Testing the correlations of five spins 1/2

Let Cᵢⱼ = 4⟨Sᵢ·Sⱼ⟩, with ħ = 1. Does any state have these values?
  (a) C₁₂ = −0.3, C₁₃ = −0.1, C₁₄ = 0.1, C₁₅ = −2.5, C₂₃ = 0, C₂₄ = −0.8, C₂₅ = −0.2, C₃₄ = −2.2, C₃₅ = −0.3, C₄₅ = −0.4
  (b) C₁₂ = −0.8, C₁₃ = −2.4, C₁₄ = −0.7, C₁₅ = 0, C₂₃ = 0.3, C₂₄ = −0.5, C₂₅ = −1.8, C₃₄ = 0.2, C₃₅ = −0.5, C₄₅ = −0.7
  (c) C₁₂ = −1.2, C₁₃ = −0.7, C₁₄ = −0.3, C₁₅ = 0, C₂₃ = −0.5, C₂₄ = −0.7, C₂₅ = −1.4, C₃₄ = −1.1, C₃₅ = −1.2, C₄₅ = 0

(a) Each lies in a pair's range, [−3, 1]. The total spin S of a group fixes Σ Sᵢ·Sⱼ over its pairs at [S(S+1) − Σ s(s+1)]/2, and two groups with largest spins a ≥ b have a scalar product of at least −b(a + 1). So sums of C have floors, which the tables test on each group of sites.

For three sites, the sum over all pairs is at least 4·(3/4 − 3·(3/4))/2, at S = 1/2. The sum from each site in turn to the rest, such as C₁₂ + C₁₃, is at least 4·(−1/2)·2.
sites | all pairs ≥ −3 | each site with the rest ≥ −4
1 2 3 | −0.4 | −0.4, −0.3, −0.1
1 2 4 | −1 | −0.2, −1.1, −0.7
1 2 5 | −3 | −2.8, −0.5, −2.7
1 3 4 | −2.2 | 0, −2.3, −2.1
1 3 5 | −2.9 | −2.6, −0.4, −2.8
1 4 5 | −2.8 | −2.4, −0.3, −2.9
2 3 4 | −3 | −0.8, −2.2, −3
2 3 5 | −0.5 | −0.2, −0.3, −0.5
2 4 5 | −1.4 | −1, −1.2, −0.6
3 4 5 | −2.9 | −2.5, −2.6, −0.7

For four sites, the sum over all pairs is at least 4·(0 − 4·(3/4))/2, at S = 0. The sum from each site in turn to the rest, such as C₁₂ + C₁₃ + C₁₄, is at least 4·(−1/2)·(5/2). The three ways of splitting them into two pairs give sums such as C₁₃ + C₁₄ + C₂₃ + C₂₄, of at least 4·(−1)·2.
sites | all pairs ≥ −6 | each site with the rest ≥ −5 | two against two ≥ −8
1 2 3 4 | −3.3 | −0.3, −1.1, −2.3, −2.9 | −0.8, −2.4, −3.4
1 2 3 5 | −3.4 | −2.9, −0.5, −0.4, −3 | −2.8, −3.1, −0.9
1 2 4 5 | −4.1 | −2.7, −1.3, −1.1, −3.1 | −3.4, −4, −0.8
1 3 4 5 | −5.4 | −2.5, −2.6, −2.5, −3.2 | −4.9, −5.2, −0.7
2 3 4 5 | −3.9 | −1, −2.5, −3.4, −0.9 | −3.5, −2.8, −1.5

For five sites, the sum over all pairs is at least 4·(3/4 − 5·(3/4))/2, at S = 1/2. The sum from each site in turn to the rest, such as C₁₂ + C₁₃ + C₁₄ + C₁₅, is at least 4·(−1/2)·3.
sites | all pairs ≥ −6 | each site with the rest ≥ −6
1 2 3 4 5 | −6.7 | −2.8, −1.3, −2.6, −3.3, −3.4

So no state has them: C₁₂ + C₁₃ + C₁₄ + C₁₅ + C₂₃ + C₂₄ + C₂₅ + C₃₄ + C₃₅ + C₄₅ = −0.3 − 0.1 + 0.1 − 2.5 − 0.8 − 0.2 − 2.2 − 0.3 − 0.4 = −6.7 is 12% beyond its floor.

(b) Each lies in a pair's range, [−3, 1].

sites | all pairs ≥ −3 | each site with the rest ≥ −4
1 2 3 | −2.9 | −3.2, −0.5, −2.1
1 2 4 | −2 | −1.5, −1.3, −1.2
1 2 5 | −2.6 | −0.8, −2.6, −1.8
1 3 4 | −2.9 | −3.1, −2.2, −0.5
1 3 5 | −2.9 | −2.4, −2.9, −0.5
1 4 5 | −1.4 | −0.7, −1.4, −0.7
2 3 4 | 0 | −0.2, 0.5, −0.3
2 3 5 | −2 | −1.5, −0.2, −2.3
2 4 5 | −3 | −2.3, −1.2, −2.5
3 4 5 | −1 | −0.3, −0.5, −1.2

sites | all pairs ≥ −6 | each site with the rest ≥ −5 | two against two ≥ −8
1 2 3 4 | −3.9 | −3.9, −1, −1.9, −1 | −3.3, −1, −3.5
1 2 3 5 | −5.2 | −3.2, −2.3, −2.6, −2.3 | −3.9, −1, −5.5
1 2 4 5 | −4.5 | −1.5, −3.1, −1.9, −2.5 | −3, −2, −4
1 3 4 5 | −4.1 | −3.1, −2.7, −1.2, −1.2 | −1, −2.9, −4.3
2 3 4 5 | −3 | −2, 0, −1, −3 | −2.6, −2, −1.4

sites | all pairs ≥ −6 | each site with the rest ≥ −6
1 2 3 4 5 | −6.9 | −3.9, −2.8, −2.4, −1.7, −3

So no state has them: C₁₂ + C₁₃ + C₁₄ + C₁₅ + C₂₃ + C₂₄ + C₂₅ + C₃₄ + C₃₅ + C₄₅ = −0.8 − 2.4 − 0.7 + 0.3 − 0.5 − 1.8 + 0.2 − 0.5 − 0.7 = −6.9 is 15% beyond its floor.

(c) Each lies in a pair's range, [−3, 1].

sites | all pairs ≥ −3 | each site with the rest ≥ −4
1 2 3 | −2.4 | −1.9, −1.7, −1.2
1 2 4 | −2.2 | −1.5, −1.9, −1
1 2 5 | −2.6 | −1.2, −2.6, −1.4
1 3 4 | −2.1 | −1, −1.8, −1.4
1 3 5 | −1.9 | −0.7, −1.9, −1.2
1 4 5 | −0.3 | −0.3, −0.3, 0
2 3 4 | −2.3 | −1.2, −1.6, −1.8
2 3 5 | −3.1 | −1.9, −1.7, −2.6
2 4 5 | −2.1 | −2.1, −0.7, −1.4
3 4 5 | −2.3 | −2.3, −1.1, −1.2

So no state has them: C₂₃ + C₂₅ + C₃₅ = −0.5 − 1.4 − 1.2 = −3.1 is 3.3% beyond its floor.